Moment hierarchy for the spin-1/2 Heisenberg model on a modulated checkerboard lattice, J = (1, −0.5, −0.5, 0.5)

Spins 1/2 sit on an infinite checkerboard lattice with a periodic pattern of couplings. Its 2D cell has four sites (A1 to A4), and A2(−1,0) is A2 shifted by (−1,0) cells. Each cell's twelve bonds form four symmetry classes:
class 1, J₁ = 1: A1–A4, A2–A3 (making dimers)
class 2, J₂ = −0.5: A1–A2, A1–A3, A2–A4, A3–A4 (making squares)
class 3, J₃ = −0.5: A1–A2(−1,0), A1–A3(0,−1), A2–A4(0,−1), A3–A4(−1,0) (making squares)
class 4, J₄ = 0.5: A1–A4(−1,−1), A2–A3(1,−1) (making dimers)
H = Σ J Sᵢ·Sⱼ counts each bond once, with ħ = 1. Bound the ground-state energy per site, e.

Bounds and proved ranges are rounded outwards (lower ends down, upper ends up), and a tiny safety margin can shift even round values. Gaps and percentages come from the printed numbers.

Let c₁, c₂, c₃, c₄ be the means of ⟨S·S⟩ over each class. Then e = 0.5 c₁ − 0.5 c₂ − 0.5 c₃ + 0.25 c₄. Adding angular momenta shows c₁ ≥ −3/4 on a bond, −c₂ ≥ −1/4 on a bond, −c₃ ≥ −1/4 on a bond and c₁ + c₄ ≥ −1 on a two-arm star (A1, A4, A4(−1,−1)). Multiplying by 0.25, 0.5, 0.5 and 0.25 and summing gives e ≥ −0.6875.

Any state bounds e from above. These repeat a unit along the given cell vectors, perhaps with commuting or disjoint gates on top, so that interval arithmetic can evaluate them on the infinite lattice.
optimized unit | repeated by | e ≤
four unentangled spins | (1,0) (0,1) | −0.1875 + 10⁻⁶
four spins with 12 commuting gates exp(−iθSᶻSᶻ), one a bond, in local axes | (1,0) (0,1) | −0.375 + 10⁻⁶
one 16-site cluster | (2,0) (1,−2) | −0.3884
one 16-site cluster joined by four 4-site gates | (1,0) (0,4) | −0.3884

The matrix ⟨P†Q⟩ over any list of operators is positive semidefinite in every state. A ground state averaged over symmetries keeps its energy, so entries can be equated under translations and 8 point operations, and many vanish or coincide by spin symmetries and time reversal. Optimizing over the remaining entries, or moments, is a semidefinite program, whose dual certificate is verified in interval arithmetic. The list is centred on A1, with 1 included, and reach is the sum of an operator's sites' distances from the centre, in bonds. For example, with A1, A4, A2 as sites 0 to 2, the matrix's real part, summed over components, includes
P \ Q | S₀ | S₁ | S₂ | iS₀×S₁ | iS₀×S₂
S₀ | 3/4 | c₁ | c₂ | −c₁ | −c₂
S₁ | c₁ | 3/4 | c₂ | c₁ | 0
S₂ | c₂ | c₂ | 3/4 | 0 | c₂
iS₀×S₁ | −c₁ | c₁ | 0 | 3/8 − (1/2)c₁ | (1/2)c₂
iS₀×S₂ | −c₂ | 0 | c₂ | (1/2)c₂ | 3/8 − (1/2)c₂

rung | operators added (how many) | moments | e ≥ | relative gap to −0.3884 | uncertified c₁, c₂, c₃, c₄ | seconds
1 | Sᵢ to reach 1 (7) | 9 | −0.5626 | 45% | −0.75, 0.00, 0.25, −0.25 | <0.1
2 | Sᵢ to reach 3 (47) | 59 | −0.5626 | 45% | −0.75, 0.00, 0.23, −0.29 | <0.1
3 | Sᵢ·Sⱼ on bonds to reach 3 (30) | 146 | −0.4578 | 18% | −0.67, 0.01, 0.05, −0.38 | <0.1
4 | Sᵢ×Sⱼ on bonds to reach 4 (52) | 425 | −0.4095 | 5.4% | −0.68, 0.01, 0.06, −0.14 | 0.3
5 | rank-2 SᵢSⱼ on bonds to reach 3 (30) | 425 | −0.4095 | 5.4% | −0.68, 0.01, 0.06, −0.14 | 0.3
6 | products of spins two steps apart to reach 2 (75) | 1012 | −0.4079 | 5.0% | −0.68, 0.004, 0.06, −0.13 | 1
7 | three-spin products to reach 2 (60) | 1272 | −0.4066 | 4.7% | −0.69, 0.002, 0.06, −0.12 | 2
8 | Sᵢ to reach 4 (79); Sᵢ·Sⱼ on bonds to reach 4 (52); Sᵢ×Sⱼ on bonds to reach 7 (166); rank-2 SᵢSⱼ on bonds to reach 4 (52); three-spin products to reach 3 (140) | 4372 | −0.4033 | 3.8% | −0.70, 0.001, 0.06, −0.10 | 42
Rank 2 is the symmetric traceless part of the tensor product, and pairs two steps apart get all three products. Three-spin products live on connected triples, as Sᵢ(Sⱼ·Sₖ) and Sᵢ·(Sⱼ×Sₖ). The levels of a two-arm star require c₁ + c₄ ≥ −1, but rungs 2 and 3 have −1.04 and −1.05. Rung 4 has −0.82.

Starting from rung 7's −0.4066, each group of operators is either dropped or extended by one shell, and the extensions' gains were used to choose rung 8:
operators | e ≥ if dropped | next reach (how many) | moments | e ≥ if extended
Sᵢ | −0.4164 | 4 (79) | 1857 | −0.4059
Sᵢ·Sⱼ on bonds | −0.4067 | 4 (52) | 1451 | −0.4066
Sᵢ×Sⱼ on bonds | −0.4159 | 5 (86) | 1842 | −0.4048
rank-2 SᵢSⱼ on bonds | −0.4066 | 4 (52) | 1451 | −0.4066
products of spins two steps apart | −0.4074 | 3 (207) | 2383 | −0.4065
three-spin products | −0.4079 | 3 (140) | 1694 | −0.4051
Dropping Sᵢ costs most, 0.0098 or 54% of that rung's gap. Of the extensions that were run, that of Sᵢ×Sⱼ on bonds gains most, 0.0018 or 9.9% of that rung's gap. Adding Sᵢ·Sⱼ on bonds gained 0.1048 at first, but only 0.0001 of that is lost by dropping them now.

Rung 8 raises the −0.6875 worked out above to −0.4033, with a separate certificate that isn't printed. So −0.4033 ≤ e ≤ −0.3884, which is 0.2009 to 0.2158 below the unentangled state's −0.1875. Diagonalizing 20 sites with periods (2,−1) (1,2) gives an uncertified −0.4036, which the lower bound rules out for the infinite lattice. Minimizing and maximizing a mean under rung 7 and e ≤ −0.3884 bounds it too.
symmetry-averaged mean | rung 8, uncertified | best trial state | proved range
c₁ | −0.702 | −0.724 | −0.747 to −0.554
c₂ | 0.001 | 0.000 | −0.016 to 0.026
c₃ | 0.057 | 0.013 | not run
c₄ | −0.096 | −0.079 | −0.335 to 0.047
S·S on A1–A4(−1,0) (2 steps) | 0.001 | not run | −0.142 to 0.127
S·S on A1–A1(1,0) (2 steps) | −0.0002 | not run | −0.136 to 0.123
S·S on A1–A1(1,−1) (3 steps) | −0.009 | not run | −0.218 to 0.207
S·S on A1–A2(1,0) (3 steps) | 0.051 | not run | not run
S·S on A1–A1(2,0) (4 steps) | 0.008 | not run | not run

At other values of J₄, rung 7 and a state with commuting gates, its repeating unit and angles chosen afresh for each row, give these bounds, beside the rung's uncertified means:
J₄ | e ≥ | e ≤ | relative gap | c₁ | c₂ | c₃ | c₄ | S·S on A1–A4(−1,0)
−0.1 | −0.4037 | −0.3761 | 7.3% | −0.68 | 0.002 | 0.12 | 0.08 | 0.001
0.1 | −0.3981 | −0.3749 | 6.2% | −0.70 | 0.001 | 0.09 | 0.03 | 0.001
0.3 | −0.3987 | −0.3749 | 6.3% | −0.71 | 0.001 | 0.07 | −0.04 | 0.0004
0.7 | −0.4247 | −0.3754 | 13% | −0.63 | 0.01 | 0.04 | −0.24 | 0.002
0.9 | −0.4564 | −0.3914 | 17% | −0.52 | 0.01 | 0.03 | −0.39 | −0.001
1.3 | −0.5582 | −0.4902 | 14% | −0.30 | 0.03 | 0.01 | −0.60 | 0.001